Stark shift of vinyl mercaptan at 300 kV/cm

Treat vinyl mercaptan (SMILES C=CS), with the dihedral C–C–S–H near 180°, as a rigid rotor with principal axes a, b and c, ignoring nuclear spin and any torsion or inversion (whose tunnelling can average away a component of a real dipole). Its calculated dipole (B3LYP/def2-SVPD) is 0.27 D along the a axis and 1.08 D along the b axis. With no angular momentum about the field, a state is a function of the field's direction n = (x, y, z) in the frame (a, b, c). In GHz, with its rounded rotational constants, a coupling of 0.5034 per D·kV/cm and L = −i n×∇ on the unit sphere,

H = 50.3 L_x² + 5.77 L_y² + 5.18 L_z² − 41x − 163y.

Bound its lowest eigenvalue E, and how well 300 kV/cm orients the dipole. All claims are about this model, not about experiment.

Bounds, including derived ones and any figure marked "at least", are rounded outwards (lower ones down, upper ones up), and the field term's minimum is rounded down. Gaps and percentages come from the printed bounds.

The field term alone gives E ≥ −168.078. To use the kinetic energy, take Barta's bound E ≥ min Hψ/ψ with ψ = exp(k·n). The linear part of this local energy is (10.95k_x − 41)x + (55.48k_y − 163)y, when k_z = 0, and the rest is −50.3(n×k)_x² − 5.77(n×k)_y² − 5.18(n×k)_z². Cancelling the linear part, with k ≈ (3.74, 2.94, 0), proves E ≥ −516, worse than before. The better choice k = (0.5, 1.14, 0) has

Hψ/ψ ≈ −35.53x − 99.75y − 6.73x² + 5.91xy − 1.3y² − 66.81z².

Add 66.9(x² + y² + z² − 1), which is zero, and complete the squares:

60.17(x + 0.04907y − 0.2952)² + 65.46(y − 0.7486)² + 0.08762z² − 108.83.

Done in exact fractions, this gives E ≥ −108.9.

From above, k = (0.8, 1.7, 0) has |⟨n⟩| = coth 2|k| − 1/(2|k|) = 0.73497, with |k| = 1.8788, and energy (0.73497/1.8788)(5.475·0.8² + 27.74·1.7² − 41·0.8 − 163·1.7). Hence E ≤ −88.4.

For a convergent ladder, keep the spherical harmonics up to J, and within the rest replace the field term by its minimum, about −168.078. That lowers H and leaves only shell J + 1 coupled; higher shells lie above 5.18(J + 2)(J + 3) − 168.078. At J = 0 the coupled levels solve E = −41²/[3(−157.1 − E)] − 163²/[3(−112.6 − E)], the rest of shell 1 lies at −112.0, and the bound is the least of all these.

J | lower | Ritz (upper) | gap/|E| | time
0 | −175 | 0 | 189% | 6 ms
1 | −152 | −74 | 84% | 6 ms
2 | −125 | −89 | 39% | 10 ms
3 | −93.9 | −91.9 | 2.2% | 7 ms
4 | −92.47 | −92.35 | 0.13% | 8 ms
5 | −92.3998 | −92.3952 | 0.0050% | 10 ms
6 | −92.39773 | −92.39758 | 0.00016% | 10 ms
7 | −92.397676 | −92.397671 | 5.4×10⁻⁶% | 20 ms

So the exponentials miss E by 18% from below and 4.3% from above, and the ladder passes them at J = 3 and J = 2. Second-order perturbation theory, −(41²/10.95 + 163²/55.48)/3 = −211, is too low by at least 110. Harmonic libration about the field, with quanta 41.73 and 126.6, gives half their sum less 168.078, or −83.91, too high by at least 8.4. Taken alone, the dipole along a gives [−22.664, −22.663] and the dipole along b gives [−86.595, −86.594]; their sum is too low by at least 16.

E is concave in the field, and its slope against the relative field is −√(41² + 163²)⟨cos⟩, for the angle between dipole and field. At 297 and 303 kV/cm it is at least −91.1471 and −93.6507, against at most −92.3976 midway. So (−91.1471 + 92.3976)/0.01 ≤ √(41² + 163²)⟨cos⟩ ≤ (−92.3976 + 93.6507)/0.01, and for vinyl mercaptan ⟨cos⟩ lies in [0.7440, 0.7456]. The last Ritz state has ⟨n⟩ = (0.277, 0.698, 0), uncertified, for a dipole along (0.244, 0.97, 0). The next eigenvalue of this H, 10.95 above E without a field, lies in [−55.43363, −55.43354] by the last row's matrices, which is 36.9640 to 36.9642 above it.

Gaps and ratios use the printed bounds unless stated. Intermediate decimals and uncertified values are each rounded from full precision, but the libration estimate uses the printed ones. The comparisons with E use the table's best bounds, which are tighter than the worked exponentials'.